Handy–Bessis bounds for the potential x⁴ − 2x³ on x > 0

A particle is held in x > 0 by a hard wall, where ψ = 0. It has H = p² + V, with V = x⁴ − 2x³ and ħ = 2m = 1. Bound the lowest level, E₀.

Bounds, including derived ones, are rounded outwards (lower ones down, upper ones up). Widths and widening factors come from the printed numbers.

The lowest state has no node, so μₜ = ∫xᵗψ dx are the moments of a positive measure. For a test function h, (H − E)h = R with
  R = −h″ + (x⁴ − 2x³ − E)h.
At E = E₀, ∫Rψ dx = −σh(0), where σ = |ψ′| at x = 0. Taking h = xᵗ gives
  μₜ₊₄ − 2μₜ₊₃ − Eμₜ − t(t − 1)μₜ₋₂ + σδₜ₀ = 0
With μ₀ = 1, in terms of E, μ₁, μ₂, μ₃ and μ₄,
  σ = E + 2μ₃ − μ₄
  μ₅ = Eμ₁ + 2μ₄
  μ₆ = 2 + 2Eμ₁ + Eμ₂ + 4μ₄
  μ₇ = 4 + 6μ₁ + 4Eμ₁ + 2Eμ₂ + Eμ₃ + 8μ₄

Their Hankel matrix must be positive, also when weighted by x. For instance,
  μ₃μ₅ − μ₄² = Eμ₁μ₃ + 2μ₃μ₄ − μ₄² ≥ 0
  μ₄μ₆ − μ₅² = 2μ₄ − E²μ₁² − 2Eμ₁μ₄ + Eμ₂μ₄ ≥ 0
Where that fails, some h has R > 0 and is not negative at a wall, which the integral above forbids at E₀. At E = −0.7,
  h = x⁴ − 3x³ − 10x² + 30x + 2
  h″ = 12x² − 18x − 20
  R = x⁸ − 5x⁷ − 4x⁶ + 50x⁵ − 57.3x⁴ − 6.1x³ − 19x² + 39x + 21.4
R is positive for x > 0, with minimum 0.44 at x ≈ 1.56. As h > 0 too, the local energy E + R/h exceeds E, and E₀ > −0.7 (Barta).
At E = 1,
  h = x⁶ − 8x⁵ + 20x⁴ − 12x³ − 5x² − 11x + 0.5
  h″ = 30x⁴ − 160x³ + 240x² − 72x − 10
  R = x¹⁰ − 10x⁹ + 36x⁸ − 52x⁷ + 18x⁶ + 7x⁵ − 27.5x⁴ + 171x³ − 235x² + 83x + 9.5
R is positive for x > 0, with minimum 0.84 at x ≈ 2.21. Here h(0) = 0.5, and h changes sign at x ≈ 0.0445 and 2.64. Kept only where h < 0, so that hR < 0, the test function is a trial state of energy below E, so E₀ < 1.
The table has the best bounds found as more moments are used, each with an exactly checked h. Diagonalization guides the search for E. The interval's width is relative to the first excitation energy, E₁ − E₀ ≈ 4.78.

moments up to | matrix size | E₀ | width | seconds
x⁴ | 3 | ≥ −1.7 | — | 0.03
x⁶ | 4 | ≥ −1.7 | — | 0.04
x⁸ | 5 | ≥ −0.4 | — | 0.05
x¹⁰ | 6 | [−0.05, 0.79] | 0.18 | 0.05
x¹² | 7 | [0.30, 0.63] | 0.069 | 0.06
x¹⁴ | 8 | [0.367, 0.444] | 0.016 | 0.08
x¹⁶ | 9 | [0.404, 0.425] | 0.0044 | 0.09
x²⁰ | 11 | [0.4125, 0.4137] | 2.5×10⁻⁴ | 0.1
x²⁴ | 13 | [0.413020, 0.413084] | 1.3×10⁻⁵ | 0.2
x²⁸ | 15 | [0.4130503, 0.4130535] | 6.7×10⁻⁷ | 0.3
x³² | 17 | [0.41305187, 0.41305203] | 3.3×10⁻⁸ | 0.4

With moments up to x¹²: leaving out the matrix weighted by x widens the interval to [−0.5, 0.69], by a factor of 3.6. Any positive factor may multiply both the measure and the test function, which changes the recursion. With moments up to x¹², and factors scaled to the diagonalized state's size:

factor | E₀ | width
exp(−0.5x) | [0.20, 0.54] | 0.071
exp(−x) | [0.16, 0.50] | 0.071
exp(−3x) | [0.14, 0.69] | 0.12
exp(−0.16x²) | [0.27, 0.48] | 0.044
exp(−0.4x²) | [0.370, 0.48] | 0.023
exp(−x²) | [0.33, 0.447] | 0.024

With the factor exp(−0.4x²),
  R = −h″ + 1.6xh′ + (x⁴ − 2x³ − 0.64x² + 0.8 − E)h
  μₜ₊₄ − 2μₜ₊₃ − 0.64μₜ₊₂ + [0.8(2t + 1) − E]μₜ − t(t − 1)μₜ₋₂ + σδₜ₀ = 0
At E = 0.35,
  h = x⁸ + 20x⁷ − 130x⁶ + 200x⁵ − 110x⁴ + 180x³ − 15x² + 495x + 0.2
  h′ = 8x⁷ + 140x⁶ − 780x⁵ + 1000x⁴ − 440x³ + 540x² − 30x + 495
  h″ = 56x⁶ + 840x⁵ − 3900x⁴ + 4000x³ − 1320x² + 1080x − 30
  R = x¹² + 18x¹¹ − 170.64x¹⁰ + 447.2x⁹ − 413.55x⁸ + 505x⁷ − 1667.1x⁶ + 1259.8x⁵ + 2166.3x⁴ − 3372.2x³ + 1265.122x² − 65.25x + 30.09
R is positive for x > 0, with minimum 0.23 at x ≈ 0.898. Also h > 0, so E₀ > 0.35.
At E = 0.5,
  h = x⁸ − 11x⁷ + 43x⁶ − 72x⁵ + 58x⁴ − 31x³ − 5.6x² − 38x + 0.1
  h′ = 8x⁷ − 77x⁶ + 258x⁵ − 360x⁴ + 232x³ − 93x² − 11.2x − 38
  h″ = 56x⁶ − 462x⁵ + 1290x⁴ − 1440x³ + 696x² − 186x − 11.2
  R = x¹² − 13x¹¹ + 64.36x¹⁰ − 150.96x⁹ + 187.58x⁸ − 227.42x⁷ + 388.98x⁶ − 142.56x⁵ − 821.716x⁴ + 1306.02x³ − 715.664x² + 113.8x + 11.23
R is positive for x > 0, with minimum 0.062 at x ≈ 0.637. Here h(0) = 0.1, and h changes sign at x ≈ 0.00263 and 2.80, so E₀ < 0.5.

moments up to | E₀ with this factor | width | seconds
x⁴ | ≥ −2.6 | — | 0.03
x⁶ | ≥ −0.9 | — | 0.04
x⁸ | [−0.5, 0.91] | 0.29 | 0.05
x¹⁰ | [0.23, 0.76] | 0.11 | 0.06
x¹² | [0.370, 0.48] | 0.023 | 0.07
x¹⁴ | [0.394, 0.422] | 0.0059 | 0.09
x¹⁶ | [0.4117, 0.4177] | 0.0013 | 0.1
x²⁰ | [0.413009, 0.41326] | 5.3×10⁻⁵ | 0.1
x²⁴ | [0.4130490, 0.413058] | 1.9×10⁻⁶ | 0.2
x²⁸ | [0.41305177, 0.41305208] | 6.5×10⁻⁸ | 0.3

Together, these bounds put E₀ in [0.41305187, 0.41305203]. E₀ is concave in the coefficient of x³ in V, with slope ⟨x³⟩. The same method gives E₀ ≥ 0.2512712 at −2.05 and E₀ ≥ 0.5669023 at −1.95. The chords to E₀ ≤ 0.41305203 at −2 put ⟨x³⟩ in [3.07, 3.24], and diagonalization gives 3.15.

Let E* be the lowest level for V = x⁴ − x³. With test functions exp(−0.4x²) h,
  R = −h″ + 1.6xh′ + (x⁴ − x³ − 0.64x² + 0.8 − E)h
  μₜ₊₄ − μₜ₊₃ − 0.64μₜ₊₂ + [0.8(2t + 1) − E]μₜ − t(t − 1)μₜ₋₂ + σδₜ₀ = 0
  σ = −0.8 + E + 0.64μ₂ + μ₃ − μ₄
  μ₅ = −2.4μ₁ + Eμ₁ + 0.64μ₃ + μ₄
  μ₆ = 2 − 2.4μ₁ + Eμ₁ − 4μ₂ + Eμ₂ + 0.64μ₃ + 1.64μ₄
At E = 2.5,
  h = x⁶ − 3x⁵ − 0.5x⁴ + 2x³ − 1.8x² + 25.2x + 0.01
  h′ = 6x⁵ − 15x⁴ − 2x³ + 6x² − 3.6x + 25.2
  h″ = 30x⁴ − 60x³ − 6x² + 12x − 3.6
  R = x¹⁰ − 4x⁹ + 1.86x⁸ + 4.42x⁷ + 4.42x⁶ + 6.82x⁵ − 56.388x⁴ + 50.062x³ + 3.2936x² − 14.52x + 3.583
R is positive for x > 0, with minimum 0.027 at x ≈ 1.23. Also h > 0, so E* > 2.5.
At E = 2.9,
  h = x⁶ − 20x⁵ + 200x⁴ + 300x³ − 300x² − 2260x + 2
  h′ = 6x⁵ − 100x⁴ + 800x³ + 900x² − 600x − 2260
  h″ = 30x⁴ − 400x³ + 2400x² + 1800x − 600
  R = x¹⁰ − 21x⁹ + 219.36x⁸ + 112.8x⁷ − 720.5x⁶ − 2270x⁵ + 3284x⁴ + 2654.4x³ − 2731.28x² − 670x + 595.8
R is positive for x > 0, with minimum 5.9 at x ≈ 0.595. Here h(0) = 2, and h changes sign at x ≈ 8.85×10⁻⁴ and 2.12, so E* < 2.9.
Moments up to x²⁸ put E* in [2.56336506, 2.56336510], and E* − E₀ in [2.15031303, 2.15031323].